Sum-rule bounds on the π polarizability of the pentadienyl anion

The pentadienyl anion, C₅H₇⁻, is the planar all-trans zigzag CH₂–CH–CH–CH–CH₂, numbered 1 to 5 in that order. Its chain bonds lie in the yz plane at ±30° to +y, with the even atoms towards +z, and all its angles are 120°. Its bonds, and their symmetric copies, are C1–C2 = 1.39, C2–C3 = 1.43 and C–H = 1.09 Å. Ĥ is the Coulomb Hamiltonian of 6 π electrons (32 more are frozen) in 5 orbitals: π₁² π₂² π₃² of Hartree–Fock (RHF) in cc-pVDZ, and the 2 virtual π combinations closest to the STO-3G space. Its rounded integrals define a finite-basis problem, not the continuum one. Energies are in Eh, with totals counted from E(RHF) = −193.325 Eh. The Fock levels are π₁ −0.247 (31% on C3), π₂ −0.162 (29% each on C1 and C5), π₃ −0.009 (39% on C3), π₄ 0.455 (29% each on C2 and C4) and π₅ 0.594 (30% on C3). Percentages are uncertified weights of orbitals on atoms and, below, of vectors in excitations i → a of the RHF determinant (only the largest are listed).

ψ is the lowest of 28 ¹A₁ states (in C₂v). An excited state n, at ω above it, has strength s = |⟨n|Y|ψ⟩|², where Y sums the electrons' coordinates. Bound α_yy = 2Σs/ω, and likewise α_zz, in atomic units, from the sums m_k = Σsωᵏ, which are expectation values in ψ, and a sharp floor under ω. Bounds are rounded outwards. Widths are taken from the printed bounds; other table entries, intermediate steps and diagnostics use unrounded values.

Y takes ψ into 22 excited ¹B₂ states, as 90% π₃ → π₄. The lowest (86% π₃ → π₄) has ω ≥ Δ = 0.259. Both ψ and Δ come from an untimed diagonalization, and are then verified. The sums are m₀ = 9.23520, m₁ = 2.48960, m₂ = 0.708463 and m₃ = 0.230069. Putting every ω at Δ gives Unsöld's α_yy ≤ 2m₀/Δ = 18.470/0.259 ≈ 71.4. The mean is a₁ = m₁/m₀ = 0.26958, so by convexity α_yy ≥ 18.470/0.26958 ≈ 68.5. With the variance b₁² = m₂/m₀ − a₁² ≈ 0.004041, the worst case is a 2×2 matrix with elements a₁, b₁ and a* that has one level at Δ. That needs a* = 0.259 + 0.004041/(0.26958 − 0.259) ≈ 0.641, so α_yy ≤ 18.470/(0.26958 − 0.004041/0.6410) ≈ 70.2. From m₃ the true element is a₂ ≈ 0.7776, and 18.470/(0.26958 − 0.004041/0.7776) ≈ 69.86 is a lower bound again. In general the sums through m_2k fix k Lanczos steps, and α_yy = 2m₀/(a₁ − b₁²/(a₂ − b₂²/…)). As the derivatives of 1/ω alternate in sign, this is too low when cut off after a_k (Gauss), and too high when closed by the a* that puts a pole at Δ (Radau):
k | a_k | b_k | a* | α_yy ≥ | ≤ | width/middle
1 | 0.2696 | 0.06357 | 0.6410 | 68.5 | 70.2 | 2.5%
2 | 0.7776 | 0.2210 | 0.6166 | 69.86 | 70.02 | 0.23%
3 | 0.7941 | 0.2620 | 0.6458 | 69.980 | 70.002 | 0.031%

The 3 steps take 0.2 ms. At k = 2, Gauss puts the rounded strengths 9.097 at 0.262 and 0.138 at 0.785, and Radau 8.895 at 0.259, 0.284 at 0.468 and 0.056 at 0.936. The uncertified spectrum's main lines are 8.94 at 0.260 (86% π₃ → π₄), 0.0653 at 0.426 (49% π₁ → π₄) and 0.141 at 0.489 (56% π₂ → π₅). Radau's pole at Δ gives 98% of its bound, and the real level 98% of α_yy. The upper side has 16% of the unrounded slack. The oscillator strengths sum to 2m₁ = 4.98, against 6 active electrons.

Z takes ψ into 27 excited ¹A₁ states, as 54% π₁ → π₅ and 41% π₂ → π₄. The lowest (49% π₃ → π₅) has ω ≥ Δ = 0.331. Here m₀ = 1.418, so α_zz ≤ 2.835/0.331 ≈ 8.57, and then:
k | a_k | b_k | a* | α_zz ≥ | ≤ | width/middle
1 | 0.5163 | 0.1125 | 0.3994 | 5.49 | 5.86 | 6.5%
2 | 0.6689 | 0.2524 | 0.5674 | 5.700 | 5.745 | 0.79%
3 | 0.7522 | 0.2638 | 0.7076 | 5.7317 | 5.7374 | 0.099%

By each table's last row, the difference α_yy − α_zz lies in [64.2426, 64.2703], and its sign is settled at k = 1. At a frequency ν < 0.259, 2/ω becomes 1/(ω − ν) + 1/(ω + ν). At k = 3, the ν² coefficient of α_yy lies in [1025.3, 1028.1], and α_yy(ν) in:
ν | k = 1 | k = 2 | k = 3
0.078 | [74.7, 77.1] | [76.64, 76.91] | [76.834, 76.877]
0.16 | [105.7, 113.1] | [111.3, 112.6] | [112.17, 112.47]
0.23 | [251, 330] | [305, 327] | [318.3, 325.8]

Changing C1–C2 from 1.39 Å, with new orbitals:
C1–C2 | Δ | m₀ | a₁ | b₁ | α_yy at k = 1 | at k = 3
1.20 Å | 0.324 | 6.953 | 0.3487 | 0.0846 | [39.8, 41.3] | [41.1856, 41.1901]
1.50 Å | 0.229 | 10.66 | 0.2361 | 0.0596 | [90.2, 92.2] | [92.096, 92.110]
1.70 Å | 0.180 | 13.43 | 0.1886 | 0.0628 | [142.4, 147.3] | [146.810, 146.863]

So α_yy rises at each step from 1.20 Å to 1.70 Å.